Weighted clusters for the spin-1/2 Heisenberg model on a modulated diamond lattice, J = (1, 0.5, 0.5, 0.8)

Spins 1/2 sit on an infinite diamond lattice with a periodic pattern of couplings. Its 3D cell has eight sites (A1, A2, B1 to B6), and B5(0,0,−1) is B5 shifted by (0,0,−1) cells. Each cell's 16 bonds form four symmetry classes:
class 1, J₁ = 1: A1–A2 (making dimers)
class 2, J₂ = 0.5: B1–B3, B1–B5(0,0,−1), B2–B3(1,1,0), B2–B4(0,1,0), B4–B6(1,0,−1), B5–B6 (making hexagons)
class 3, J₃ = 0.5: A1–B1, A1–B2, A1–B6(1,0,0), A2–B3(0,1,0), A2–B4(0,1,1), A2–B5 (making three-arm stars)
class 4, J₄ = 0.8: B1–B4, B2–B5(1,0,−1), B3–B6 (making dimers)
H = Σ J Sᵢ·Sⱼ counts each bond once, with ħ = 1. Bound the ground-state energy per site, e.

Bounds are rounded outwards (lower ones down, upper ones up). Unless stated otherwise, gaps and percentages come from the printed numbers.

Let c₁, c₂, c₃, c₄ be the means of ⟨S·S⟩ over each class. Then e = 0.125 c₁ + 0.375 c₂ + 0.375 c₃ + 0.3 c₄. Adding angular momenta shows c₃ + c₄ ≥ −1 on a two-arm star (B1, A1, B4), c₁ + 2c₃ ≥ −5/4 on a three-arm star (A1, A2, B1, B2), 2c₂ + c₄ ≥ −5/4 on a three-arm star (B1, B3, B4, B5(0,0,−1)) and c₂ + c₃ + c₄ ≥ −5/4 on a three-arm star (B1, A1, B3, B4). Multiplying by 0.1, 0.125, 0.175 and 0.025 and summing gives e ≥ −0.5063.

Any state bounds e from above. These repeat a unit along the given cell vectors, perhaps with commuting or disjoint gates on top, so that interval arithmetic can evaluate them on the infinite lattice.
optimized unit | repeated by | e ≤
eight unentangled spins | (1,0,0) (0,1,0) (0,0,1) | −0.2937
eight spins with 16 commuting gates exp(−iθSᶻSᶻ), one a bond, in local axes | (1,0,0) (0,1,0) (0,0,1) | −0.3865
one 16-site cluster | (1,1,0) (1,0,1) (0,1,1) | −0.3750
one 16-site cluster joined by four 4-site gates | (1,1,0) (1,0,1) (0,1,1) | −0.3912

For Anderson's cluster bound, spread one cell's total couplings, 1 for c₁, 3 for c₂, 3 for c₃ and 2.4 for c₄, over the matching terms in a cluster, to make an operator W. Averaged over its symmetry copies, ⟨W⟩ = 8e in the ground state, so e ≥ λ/8 for its lowest eigenvalue λ. The weights can be tuned, and other terms added with weights that cancel over equivalent places, since neither changes that average. These are five of 38 clusters tried with tuned weights, each the best trade-off of bound and simplicity in its size range, except III, picked as a weaker contrast:
I, a class-3 bond with four of its six neighbours and two further sites: A1, B1, A2, B4, B2, B6(1,0,0), B2(0,−1,0), B6(1,0,−1)
II, a class-3 bond with its six neighbours and two further sites: A1, B1, A2, B4, B2, B6(1,0,0), B3, B5(0,0,−1), B2(0,−1,0), B6(1,0,−1)
III, A1 with its four neighbours and six further sites: A1, A2, B1, B2, B6(1,0,0), B4, B3(1,0,0), B5(1,0,−1), B1(1,0,0), B2(0,−1,0), B6(1,0,−1)
IV, B1 with its four neighbours and eight further sites: B1, A1, B4, A2(0,−1,−1), B3, B5(0,0,−1), A2(0,−1,0), A2(0,0,−1), B2(0,−1,0), B6(1,0,−1), B2, B6(1,0,0), A2
V, a hexagon with six of its twelve neighbours and four further sites: A1, B1, B3, A2(0,−1,0), B4(0,0,1), B6(1,0,0), A2, A1(0,−1,0), B5, B2(0,−1,0), B2(−1,0,1), B5(1,−1,−1), B4, B6, B1(0,0,1), B3(1,0,0)

The table has certified lower bounds on e, with the number of free weights in brackets. The gap is from a row's best bound to the best trial state's energy, relative to that energy's magnitude, 0.3912.
cluster | sites | bonds by class | equal weights | tuned weights | added pair terms | added four-site terms | gap | seconds
I | 8 | 1+2+3+1 | −0.4661 | −0.4618 (1) | −0.4535 (4) | −0.4526 (21) | 16% | 0.3
II | 10 | 1+4+3+1 | −0.4580 | −0.4443 (2) | −0.4380 (7) | −0.4378 (32) | 12% | 0.6
III | 11 | 1+6+3+3 | −0.4503 | none free | −0.4445 (1) | −0.4444 (3) | 14% | 0.2
IV | 13 | 1+4+6+1 | −0.4763 | −0.4380 (4) | −0.4265 (17) | not run | 9.0% | 3
V | 16 | 2+6+6+6 | −0.4444 | −0.4423 (3) | −0.4321 (12) | not run | 10% | 21
On IV, tuned weights close 45% of the gap from −0.4763 and added pair terms 14%. The 10 sites of II beat the 11 of III by 0.0066.

Number the sites of IV from 1 to 13. Each row's terms share its weight evenly.
for | terms | equal weight | mean in a ground state of that W | tuned weight
c₁ | 2–13 | 1 | −0.594 | 1
c₂ | 1–5, 1–6 | 1.5 | −0.198 | 1.7
c₂ | 3–9, 3–10 | 1.5 | −0.258 | 1.3
c₃ | 1–2 | 0.5 | −0.122 | 1.5
c₃ | 2–11, 2–12 | 1 | −0.287 | 0.9
c₃ | 3–4 | 0.5 | −0.203 | 0.5
c₃ | 5–7, 6–8 | 1 | −0.667 | 0.1
c₄ | 1–3 | 2.4 | −0.590 | 2.4
Equal weights let c₃ be −0.667 on 5–7 but −0.122 on the equivalent 1–2. Tuning gives these two terms the weights 0.050 and 1.5, and both means become −0.274 in a mixture of the tuned W's lowest states. For total Sᶻ = 1/2, 3/2, 5/2, 7/2, 9/2, W's lowest levels are −3.5042, −3.5042, −3.5042, −3.3128, −2.9441, and no other sector goes below the least of them. With these rounded weights, interval Cholesky factorization proves W ≥ −3.5043, so e ≥ −0.4381. The table's −0.4380 comes from a separate certificate, with the weights tuned to seven decimals.

That optimum still tells apart operators that the lattice makes equivalent. Added terms equalize the sets (a), (b) and (c) in turn, each the best of up to four tried, using five of the 13 further free weights.
set | added terms | mean just before its turn | weight
(a) | S·S on 1–7, 1–8 | 0.142 | −0.849
(a) | S·S on 2–5, 2–6 | 0.196 | 0.313
(a) | S·S on 4–9, 4–10 | 0.248 | 0.359
(a) | S·S on 7–12, 8–11 | 0.239 | 0.177
(b) | S·S on 1–11, 1–12 | 0.159 | −0.121
(b) | S·S on 11–12 | 0.246 | 0.121
(c) | S·S on 2–9, 2–10 | −0.159 | 0.118
(c) | S·S on 4–5, 4–6 | −0.267 | −0.118
The eight earlier weights are now 1, 1.685, 1.315, 1.432, 0.925, 0.718, −0.075, 2.4. With this rounding, W ≥ −3.4392, so e ≥ −0.4299, a gain of 0.0082. With unrounded weights, the three steps bring 78%, 13% and 9% of the gain. The table's −0.4265 comes from a separate certificate, with all 17 free weights tuned to seven decimals.

The best lower bound is the table's entry for IV with added pair terms, whose certificate isn't printed. So −0.4265 ≤ e ≤ −0.3912, which is 0.0975 to 0.1328 below the unentangled state's −0.2937. Quantum Monte Carlo on 1728 sites at temperature 1/40 gives an uncertified −0.3974 ± 0.0001, 82% of the way from the lower bound to the upper.
uncertified mean | optimum of cluster IV | best trial state | difference × coefficient in e
c₁ | −0.5555 | −0.5023 | 0.0067
c₂ | −0.3111 | −0.2800 | 0.0117
c₃ | −0.2572 | −0.2400 | 0.0065
c₄ | −0.4795 | −0.4449 | 0.0104
The last column adds up to 0.0353, which is cluster IV's gap.

Retuning cluster IV, without added terms, at other values of J₃ gives these bounds, beside its uncertified means:
J₃ | e ≥ | c₁ | c₂ | c₃ | c₄
−0.1 | −0.3854 | −0.74 | −0.33 | 0.05 | −0.56
0.1 | −0.3855 | −0.74 | −0.33 | −0.05 | −0.55
0.3 | −0.4033 | −0.66 | −0.32 | −0.18 | −0.53
0.7 | −0.4838 | −0.44 | −0.31 | −0.33 | −0.46
0.9 | −0.5360 | −0.36 | −0.30 | −0.36 | −0.44
1.3 | −0.6500 | −0.27 | −0.30 | −0.39 | −0.41
Used as a trial state at another J₃, the original ground state has energy e + (0.75 c₃)(J₃ − 0.5), which can't be below that row's bound. Since e ≤ −0.3912, J₃ = 1.3 gives c₃ ≥ (−0.6500 + 0.3912)/0.6 ≥ −0.432 and J₃ = 0.1 gives c₃ ≤ (−0.3855 + 0.3912)/(−0.3) ≤ −0.019.